A waveguide of width 3 with three bulges

x | 0 | 2 | 8 | 12 | 15 | 16 | 18 | 22 | 24
ceiling | 3 | 1 | 1 | 4 | 1 | 4 | 2 | 4 | 3
floor | 0 | 0 | 0 | 0 | 0 | 0 | 0 | 0 | 0

Two hard walls run straight between these heights, and level beyond them. Bound the eigenvalues λₙ of −∇² below the continuum.

Bounds are rounded outwards (lower ones down, upper ones up), and all levels with the potential V are rounded down. Gaps and percentages come from the printed numbers.

The continuum's edge is π²/9 = 1.096623. A cross-section of width w costs at least V = π²/w², so the lowest level of −f″ + Vf is a lower bound. Trial states f(x) times the local transverse ground state instead see W = V + (π²(a² + ab + b²)/3 + (a − b)²/4)/w², where a and b are the floor's and ceiling's slopes. So every level of −f″ + Wf is an upper bound (Born–Huang).

x | w | a, b | Ww²
0 to 2 | 3 to 1 | 0, −1 | 4π²/3 + 1/4 = 13.41
2 to 8 | 1 | 0, 0 | π² = 9.870
8 to 12 | 1 to 4 | 0, 3/4 | 19π²/16 + 9/64 = 11.86
12 to 15 | 4 to 1 | 0, −1 | 4π²/3 + 1/4 = 13.41
15 to 16 | 1 to 4 | 0, 3 | 4π² + 9/4 = 41.73
16 to 18 | 4 to 2 | 0, −1 | 4π²/3 + 1/4 = 13.41
18 to 22 | 2 to 4 | 0, 1/2 | 13π²/12 + 1/16 = 10.75
22 to 24 | 4 to 3 | 0, −1/2 | 13π²/12 + 1/16 = 10.75

At the energy edge − κ², the solution that decays on the left starts with f′/f = κ. By Sturm, a level lies lower exactly if f has a node or ends with f′/f < −κ. In unit steps, integrate with each step's least V at κ = 0.48, and with its largest W at κ = 0. The integration carries unrounded values.

to x | w there | least V | f′/f | largest W | f′/f
1 | 2 | 1.097 | 0.480 | 3.352 | 1.360
2 | 1 | 2.467 | 1.178 | 13.409 | 3.506
3 | 1 | 9.870 | 2.994 | 9.870 | 2.963
4 | 1 | 9.870 | 3.001 | 9.870 | 2.962
5 | 1 | 9.870 | 3.001 | 9.870 | 2.962
6 | 1 | 9.870 | 3.001 | 9.870 | 2.962
7 | 1 | 9.870 | 3.001 | 9.870 | 2.962
8 | 1 | 9.870 | 3.001 | 9.870 | 2.962
9 | 7/4 | 3.223 | 1.582 | 11.861 | 3.280
10 | 5/2 | 1.579 | 0.945 | 3.873 | 1.706
11 | 13/4 | 0.934 | 0.526 | 1.898 | 0.993
12 | 4 | 0.617 | 0.161 | 1.123 | 0.514
13 | 3 | 0.617 | −0.095 | 1.490 | 0.593
14 | 2 | 1.097 | 0.131 | 3.352 | 1.439
15 | 1 | 2.467 | 1.112 | 13.409 | 3.506
16 | 4 | 0.617 | 0.379 | 41.728 | 6.4
17 | 3 | 0.617 | 0.075 | 1.490 | 1.011
18 | 2 | 1.097 | 0.271 | 3.352 | 1.473
19 | 5/2 | 1.579 | 0.698 | 2.689 | 1.277
20 | 3 | 1.097 | 0.553 | 1.721 | 0.871
21 | 7/2 | 0.806 | 0.314 | 1.195 | 0.524
22 | 4 | 0.617 | 0.031 | 0.878 | 0.184
23 | 7/2 | 0.617 | −0.233 | 0.878 | −0.044
24 | 3 | 0.806 | −0.388 | 1.195 | 0.054

The first ends above −0.48 with no node, so no level is below 0.8662. The second fails to show binding. These and finer steps give these levels, where with V only the first is a bound:

step | levels with V | with W
1 | 0.8765, 1.0131 | unbound
1/4 | 0.9425 | 1.0497
1/32 | 0.9636 | 1.0284

Cutting off a lead 1.5 widths down with a Robin wall of coefficient κ leaves a tail that costs at least its threshold minus κ². So λₙ is at least the smaller of that and the cut region's n-th level, which finite elements bound by Lehmann–Goerisch. The same functions, with tails that decay at the rate κ, give upper bounds. Binding is the edge minus the upper bound.

n | κ | lower | upper | binding/edge | gap/binding
1 | 0.3017 | 1.00551 | 1.00553 | 8.31% | 0.022%

Neumann cuts at x = 0 and 24 leave level 2 at or above 1.393, so exactly one level lies below the edge. Of the binding energy of λ₁, in steps of 1/32, V gives 146%, and W gives 75%.